Free energy of the spin-1 Ising antiferromagnet in a field on the medial bow-tie lattice

The infinite medial bow-tie lattice has sites A to E in each cell (x,y). The bonds are A–B, A–C, A–D(0,−1), A–E(0,−1), B–C, B–C(−1,0), B–D, C–E, D–E, D–E(−1,0) and their translates, where a bare letter means cell 0. Each site has a spin σ = +1, 0 or −1. The Boltzmann weight has a factor (2/3)^(σᵢσⱼ) for each bond and (5/3)^σᵢ for each site. Z sums these weights on a box of N sites with free boundaries. Bound p = lim (ln Z)/N, which is −βf per site.

Bounds are rounded outwards (lower ones down, upper ones up). Gaps and percentages come from the printed numbers.

Give the states +, 0, − independent probabilities (5/12, 1/3, 1/4) on every site. By Gibbs–Bogoliubov, p is at least any state's entropy plus its mean log weight, here 1.07756 + (1/18) ln(2/3) + (1/6) ln(5/3), so p ≥ 1.1401.

Order the sites by y, then x, then letter, and write the weight as a product of one factor W per site, which depends on that site and on a few earlier ones, its shield. Summing over the last site turns its W into a number R(shield), and so on backwards, so each site multiplies Z by between min R and max R. Moving a positive factor from some sites in one W to their translates in another leaves p unchanged, and can make R more even. Each site is numbered 0, and its shield 1, 2, … is the first k of its list.
A: E(0,−1), D(0,−1), C(−1,0), E(−1,0), D(1,−1), E(1,−1)
B: A, C(−1,0), E(−1,0), D(1,−1), E(1,−1), D(−1,0)
C: B, A, D(1,−1), E(1,−1), E(−1,0), D(2,−1)
D: B, E(−1,0), C, D(−1,0), D(1,−1), E(1,−1)
E: D, C, D(1,−1), E(1,−1), D(−1,0), E(−1,0)

With nothing moved, only the sites that interact with site 0 matter.
A: W = (2/3)^(σ₀σ₁ + σ₀σ₂) · (5/3)^σ₀, so R(++) = 20/27 + 1 + 27/20 = 1669/540, R(+0) = R(0+) = 10/9 + 1 + 9/10 = 271/90, R(+−) = R(00) = R(−+) = 5/3 + 1 + 3/5 = 49/15, R(0−) = R(−0) = 5/2 + 1 + 2/5 = 39/10, R(−−) = 15/4 + 1 + 4/15 = 301/60.
B: W = (2/3)^(σ₀σ₁ + σ₀σ₂) · (5/3)^σ₀, so R(++) = 20/27 + 1 + 27/20 = 1669/540, R(+0) = R(0+) = 10/9 + 1 + 9/10 = 271/90, R(+−) = R(00) = R(−+) = 5/3 + 1 + 3/5 = 49/15, R(0−) = R(−0) = 5/2 + 1 + 2/5 = 39/10, R(−−) = 15/4 + 1 + 4/15 = 301/60.
C: W = (2/3)^(σ₀σ₁ + σ₀σ₂) · (5/3)^σ₀, so R(++) = 20/27 + 1 + 27/20 = 1669/540, R(+0) = R(0+) = 10/9 + 1 + 9/10 = 271/90, R(+−) = R(00) = R(−+) = 5/3 + 1 + 3/5 = 49/15, R(0−) = R(−0) = 5/2 + 1 + 2/5 = 39/10, R(−−) = 15/4 + 1 + 4/15 = 301/60.
D: W = (2/3)^(σ₀σ₁ + σ₀σ₂) · (5/3)^σ₀, so R(++) = 20/27 + 1 + 27/20 = 1669/540, R(+0) = R(0+) = 10/9 + 1 + 9/10 = 271/90, R(+−) = R(00) = R(−+) = 5/3 + 1 + 3/5 = 49/15, R(0−) = R(−0) = 5/2 + 1 + 2/5 = 39/10, R(−−) = 15/4 + 1 + 4/15 = 301/60.
E: W = (2/3)^(σ₀σ₁ + σ₀σ₂) · (5/3)^σ₀, so R(++) = 20/27 + 1 + 27/20 = 1669/540, R(+0) = R(0+) = 10/9 + 1 + 9/10 = 271/90, R(+−) = R(00) = R(−+) = 5/3 + 1 + 3/5 = 49/15, R(0−) = R(−0) = 5/2 + 1 + 2/5 = 39/10, R(−−) = 15/4 + 1 + 4/15 = 301/60.
Hence 271/90 × 271/90 × 271/90 × 271/90 × 271/90 ≤ e^(5p) ≤ 301/60 × 301/60 × 301/60 × 301/60 × 301/60, and 1.102 ≤ p ≤ 1.613.

At k = 2, move factors from 1,2 of A to 0,1 of E; 1,2 of C to 0,1 of B; 2 of A to 0 of D; 1 of A to 0 of E; 2 of B to 0 of C; 1 of D to 0 of B; 2 of D to 0 of E and 2 of E to 0 of C.
A: W = (2/3)^(σ₀σ₁ + σ₀σ₂) · (5/3)^σ₀ · (10/11)^(σ₁σ₂) · (9/8)^(σ₁ + σ₂), so R(++) = 0.852 + 1.151 + 1.553 = 3.556, R(+0) = R(0+) = 1.250 + 1.125 + 1.013 = 3.388, R(+−) = R(−+) = 1.833 + 1.100 + 0.660 = 3.593, R(00) = 1.667 + 1 + 0.600 = 3.267, R(0−) = R(−0) = 2.222 + 0.889 + 0.356 = 3.467, R(−−) = 2.6936 + 0.7183 + 0.1915 ≈ 3.603.
B: W = (2/3)^(σ₀σ₁ + σ₀σ₂) · (5/3)^σ₀ · (7/6)^(σ₀σ₁ + σ₂) · (10/11)^σ₀, so R(++) = 3.568, R(+0) = 3.027, R(+−) = 1.515 + 0.857 + 0.485 = 2.857, R(0+) = 3.500, R(00) = 3.175, R(0−) = 3.182, R(−+) = 3.580, R(−0) = 3.461, R(−−) = 2.505 + 0.857 + 0.293 = 3.655.
C: W = (2/3)^(σ₀σ₁ + σ₀σ₂) · (5/3)^σ₀ · (6/7)^(σ₀ + σ₁σ₂) · (7/8)^σ₀, so R(++) = 10/21 + 6/7 + 54/35 = 302/105, R(+0) = R(0+) = 5/6 + 1 + 6/5 = 91/30, R(+−) = R(−+) = 35/24 + 7/6 + 14/15 = 427/120, R(00) = 5/4 + 1 + 4/5 = 61/20, R(0−) = R(−0) = 15/8 + 1 + 8/15 = 409/120, R(−−) = 135/56 + 6/7 + 32/105 = 3001/840.
D: W = (2/3)^(σ₀σ₁ + σ₀σ₂) · (5/3)^σ₀ · (8/9)^σ₀ · (11/10)^(σ₁ + σ₂), so R(++) = 0.7967 + 1.2100 + 1.8377 ≈ 3.844, R(+0) = R(0+) = 1.086 + 1.100 + 1.114 = 3.300, R(+−) = R(00) = R(−+) = 1.481 + 1 + 0.675 = 3.156, R(0−) = R(−0) = 2.020 + 0.909 + 0.409 = 3.338, R(−−) = 2.755 + 0.826 + 0.248 = 3.829.
E: W = (2/3)^(σ₀σ₁ + σ₀σ₂) · (5/3)^σ₀ · (11/10)^(−σ₀ + σ₀σ₁) · (8/9)^σ₀ · (8/7)^σ₂, so R(++) = 0.752 + 1.143 + 1.736 = 3.631, R(+0) = 3.000, R(+−) = 1.296 + 0.875 + 0.591 = 2.762, R(0+) = 3.442, R(00) = 3.089, R(0−) = 3.076, R(−+) = 3.476, R(−0) = 3.381, R(−−) = 3.603.
Hence, rounding outwards, 3.266 × 2.857 × 302/105 × 3.156 × 2.761 ≤ e^(5p) ≤ 3.604 × 3.656 × 3001/840 × 3.845 × 3.632, and 1.090 ≤ p ≤ 1.298.

Next, arbitrary moved factors are optimized for each side separately, the lower one by a local search. The upper bound is then the Markov entropy decomposition, which replaces the entropy per site by that of a site given its shield. Gaps are relative to Δ = p − 1.0986, the gain over uniformly random states, which is 0.108 at the midpoint of the best bounds.
k | shield states | p ≥ | p ≤ | gap/Δ | time
2 | 45 | 1.173 | 1.240 | 62% | 0.2 s
3 | 135 | 1.198 | 1.214 | 15% | 0.3 s
4 | 405 | 1.2025 | 1.2098 | 6.8% | 0.6 s
5 | 1,215 | 1.2054 | 1.2070 | 1.5% | 3 s
6 | 3,645 | 1.20595 | 1.20650 | 0.51% | 27 s

The Bethe approximation, 1.2122, lies 5.3% of Δ above the best upper bound. At k = 4, the upper bound is 1.613 with nothing moved, 1.2833 with one-site factors, 1.2102 with pairs and 1.2098 with triples, as with all factors.

The local distribution that attains the k = 6 upper bound has, uncertified, ⟨σᵢσⱼ⟩ = −0.144 and ⟨σᵢ⟩ = 0.147, against 0.028 and 0.167 in the product state. With the weight (5/3)^(σᵢ) changed to w^(σᵢ), the bounds on p are these.
w | product state ≥ | k = 4 ≥ | k = 4 ≤
6/5 | 1.103 | 1.1694 | 1.1775
4/3 | 1.111 | 1.1766 | 1.1845
3/2 | 1.124 | 1.1885 | 1.1961
5/3 | 1.140 | 1.2025 | 1.2098
2 | 1.175 | 1.2344 | 1.2411
5/2 | 1.232 | 1.2866 | 1.2924
4 | 1.400 | 1.4431 | 1.4467